Proving the ground-state spin of a seven-site cluster with 10 bonds as the repulsion varies

The seven sites have one orbital each, and the 10 bonds are 1–2–3–4–5–6, 1–6, 2–7, 3–6, 4–7 and 5–7. The Hamiltonian is H = −t Σ hᵢⱼ + U Σ nᵢ↑nᵢ↓ + V Σ (nᵢ − 1)(nⱼ − 1), where hᵢⱼ = Σσ (c†ᵢσ cⱼσ + h.c.) hops along a bond. Here t = 1 and V = 1.5 on the bonds, so energies are in units of t.

E(S) is the finite model's lowest energy with five electrons and total spin S. Which spin is lowest at each point of 12 ≤ U ≤ 24?

Lower bounds are rounded down, intervals where the spin is proved are rounded inwards, and those that contain a crossing outwards. Percentages come from the printed intervals.

The one-electron levels are −2.904, −1.215, −0.618, −0.258, 0.878, 1.618 and 2.500, so five free electrons leave an open shell, with one in the orbital at −0.618. Values on a grid prove nothing in between, but each E is a minimum of functions linear in U, and so is concave. It therefore lies above the chord through any two lower bounds, between their points, and below the straight line ⟨H(U)⟩ of any one trial state, whose slope is that state's number of doubly occupied sites. The lower bounds below come from verified Cholesky factorizations (the numbers of multiplets are 490 for S = 1/2 and 224 for S = 3/2; 0.3 s in all), and the lines from the lowest state at each point, rounded upwards.

U | E(1/2) ≥ | line above E(1/2) | E(3/2) ≥ | line above E(3/2) | other spins ≥
12 | −5.1580 | −6.3077 + 0.0959U | −5.0280 | −5.8978 + 0.0725U | −3.7018
16 | −4.8680 | −5.7436 + 0.0548U | −4.8093 | −5.4672 + 0.0412U | −3.7018
20 | −4.6926 | −5.3937 + 0.0351U | −4.6778 | −5.2025 + 0.0263U | −3.7018
24 | −4.5759 | −5.1582 + 0.0243U | −4.5906 | −5.0256 + 0.0182U | −3.7018

The lines above E(1/2) from U = 16 and 20 meet at U ≈ 17.761, at a height of −4.7703. The nearest rival chord, under E(3/2), is at −4.7514 there and clears both ends too, so S = 1/2 on that whole interval. Between U = 20 and 24, the chord under E(3/2) minus the line −5.3937 + 0.0351U above E(1/2) goes from 0.0139 to −0.0393, which gives S = 1/2 from 20 up to 21.04. Between U = 24 and 20, the chord under E(1/2) minus the line −5.0256 + 0.0182U above E(3/2) goes from 0.0129 to −0.0310, which gives S = 3/2 from 24 down to 22.83. The points were chosen one at a time, each near the middle of a long stretch that was still open. Using every interval's chords and the lines from its two ends, they decide this much:

point added | proved | share of the range left open
12 and 24 | S = 1/2 on (12, 14.16); S = 3/2 on (23.58, 24) | 79%
20 | S = 1/2 on (12, 14.47) and (18.4, 21.04); S = 3/2 on (22.83, 24) | 48%
16 | S = 1/2 on (12, 21.04); S = 3/2 on (22.83, 24) | 15%

The doublet and the quartet cross somewhere in 21.04 ≤ U ≤ 22.83. At U = 20 their lines' slopes are 0.0351 and 0.0263, so raising U favours the quartet.